Completing the square for a Coulomb potential with a 1/r³ core in five dimensions

(a) A particle in five dimensions has H = −∇² + V with V = 1/r³ − 12/r (ħ²/2m = 1). E₀ is its lowest energy with angular momentum ℓ = 1. Bound E₀ from below by factorizing H, and from above by a trial state.
(b) As in (a), with V = 1/r³ − 20/r.
(c) As in (a), with V = 1/r³ − 60/r.

Bounds are rounded outwards (lower ones down, upper ones up). Gaps, and the percentages by which bounds miss, come from the rounded numbers as printed.

(a) Writing ψ = rYf(r), with Y a spherical harmonic, makes f a radial function in 7 dimensions, with ∇²f = f″ + 6f′/r and weight r⁶.

For real W(r), integrating ‖f′ + Wf‖² by parts gives H = A†A + U, with A = d/dr + W and U = V + div W − W², where div W = W′ + 6W/r (it is enough to treat f that vanish near r = 0). As A†A ≥ 0, E₀ ≥ inf U, and a number lies under U if the difference can be written with no negative term.

With W = a, U = −a² + (6a − 12)/r + 1/r³, and inf U is largest near a = 1.82. For W = 9/5,
  div W = 54/(5r) and W² = 81/25
  U = −81/25 − 6/(5r) + 1/r³
  r³(U + 15/4) = 51r³/100 − 6r²/5 + 1 = (51/100)r(r − 8/5)² + (54/125)(r − 68/45)² + 127/9375 ≥ 0
so E₀ ≥ −15/4 = −3.75.

With W = b + a/r, U = −b² + (−2ab + 6b − 12)/r + (5a − a²)/r² + 1/r³, and inf U is largest near a = −0.263 and b = 1.91. For W = 191/100 − 13/(50r),
  div W = 573/(50r) − 13/(10r²) and W² = 36481/10000 − 2483/(2500r) + 169/(2500r²)
  U = −36481/10000 + 1133/(2500r) − 3419/(2500r²) + 1/r³
  r³(U + 7317/2000) = 13r³/1250 + 1133r²/2500 − 3419r/2500 + 1 = (r − 3/2)²(13r/1250 + 2719/13600) + (96721/340000)(r − 865/622)² ≥ 0
so E₀ ≥ −7317/2000 > −3.659.

Upper bound. The mean energy of any trial state is at least E₀. Take f = φ = √r·e^(−2r), so that f′/φ = 1/(2r) − 2. Averaging over the normalized φ², ⟨rⁿ⁺¹⟩/⟨rⁿ⟩ = (n + 8)/4, so ⟨1/r³⟩ = 32/105, ⟨1/r²⟩ = 8/21 and ⟨1/r⟩ = 4/7. Then
  kinetic = ⟨4 − 2/r + 1/(4r²)⟩ = 4 − 8/7 + 2/21 = 62/21
  potential = ⟨−12/r + 1/r³⟩ = −48/7 + 32/105 = −688/105
and E₀ ≤ 62/21 − 688/105 = −18/5 = −3.6.

So −3.659 ≤ E₀ ≤ −3.600, a gap of 1.6% of the binding energy. Numerically (uncertified) E₀ ≈ −3.6008. On the same scale the lower bounds −3.750 and −3.659 miss it by 4.1% and 1.6%, and the upper by 0.022%. In the numerical state, and for the last W, ⟨A†A⟩ makes up 8% of E₀ + 7317/2000 and ⟨U + 7317/2000⟩ the other 92%.

(b) With W = a, U = −a² + (6a − 20)/r + 1/r³, and inf U is largest near a = 2.87. For W = 3,
  div W = 18/r and W² = 9
  U = −9 − 2/r + 1/r³
  r³(U + 91/9) = 10r³/9 − 2r² + 1 = (r − 6/5)²(10r/9 + 2/3) + 1/25 ≥ 0
so E₀ ≥ −91/9 > −10.1112.

With W = b + a/r, U = −b² + (−2ab + 6b − 20)/r + (5a − a²)/r² + 1/r³, and inf U is largest near a = −0.398 and b = 3.11. For W = 31/10 − 2/(5r),
  div W = 93/(5r) − 2/r² and W² = 961/100 − 62/(25r) + 4/(25r²)
  U = −961/100 + 27/(25r) − 54/(25r²) + 1/r³
  r³(U + 971/100) = r³/10 + 27r²/25 − 54r/25 + 1 = (r − 4/5)²(r/10 + 6/25) + (r − 23/25)² ≥ 0
so E₀ ≥ −971/100 = −9.71.

Upper bound. Take f = φ = r^(3/5) e^(−16r/5), so that f′/φ = 3/(5r) − 16/5. Averaging over the normalized φ², ⟨rⁿ⁺¹⟩/⟨rⁿ⟩ = (5n + 41)/32, so ⟨1/r³⟩ = 4096/3627, ⟨1/r²⟩ = 256/279 and ⟨1/r⟩ = 8/9. Then
  kinetic = ⟨256/25 − 96/(25r) + 9/(25r²)⟩ = 256/25 − 256/75 + 256/775 = 3328/465
  potential = ⟨−20/r + 1/r³⟩ = −160/9 + 4096/3627 = −20128/1209
and E₀ ≤ 3328/465 − 20128/1209 = −57376/6045 < −9.4914.

So −9.7100 ≤ E₀ ≤ −9.4914, a gap of 2.3% of the binding energy. Numerically (uncertified) E₀ ≈ −9.49637. On the same scale the lower bounds −10.1112 and −9.7100 miss it by 6.5% and 2.2%, and the upper by 0.052%. In the numerical state, and for the last W, ⟨A†A⟩ makes up 8% of E₀ + 971/100 and ⟨U + 971/100⟩ the other 92%.

(c) With W = a, U = −a² + (6a − 60)/r + 1/r³, and inf U is largest near a = 7.15. For W = 7,
  div W = 42/r and W² = 49
  U = −49 − 18/r + 1/r³
  r³(U + 79) = 30r³ − 18r² + 1 = (r − 2/5)²(30r + 6) + 1/25 ≥ 0
so E₀ ≥ −79.

With W = b + a/r, U = −b² + (−2ab + 6b − 60)/r + (5a − a²)/r² + 1/r³, and inf U is largest near a = −0.870 and b = 8.59. For W = 43/5 − 4/(5r),
  div W = 258/(5r) − 4/r² and W² = 1849/25 − 344/(25r) + 16/(25r²)
  U = −1849/25 + 134/(25r) − 116/(25r²) + 1/r³
  r³(U + 371/5) = 6r³/25 + 134r²/25 − 116r/25 + 1 = (r − 1/2)²(6r/25 + 31/20) + (81/20)(r − 7/18)² ≥ 0
so E₀ ≥ −371/5 = −74.2.

Upper bound. Take f = φ = r^(3/2) e^(−39r/4), so that f′/φ = 3/(2r) − 39/4. Averaging over the normalized φ², ⟨rⁿ⁺¹⟩/⟨rⁿ⟩ = 2(n + 10)/39, so ⟨1/r³⟩ = 6591/448, ⟨1/r²⟩ = 169/32 and ⟨1/r⟩ = 13/6. Then
  kinetic = ⟨1521/16 − 117/(4r) + 9/(4r²)⟩ = 1521/16 − 507/8 + 1521/128 = 5577/128
  potential = ⟨−60/r + 1/r³⟩ = −130 + 6591/448 = −51649/448
and E₀ ≤ 5577/128 − 51649/448 = −64259/896 < −71.717.

So −74.200 ≤ E₀ ≤ −71.717, a gap of 3.5% of the binding energy. Numerically (uncertified) E₀ ≈ −71.7579. On the same scale the lower bounds −79.000 and −74.200 miss it by 10% and 3.4%, and the upper by 0.057%. In the numerical state, and for the last W, ⟨A†A⟩ makes up 17% of E₀ + 371/5 and ⟨U + 371/5⟩ the other 83%.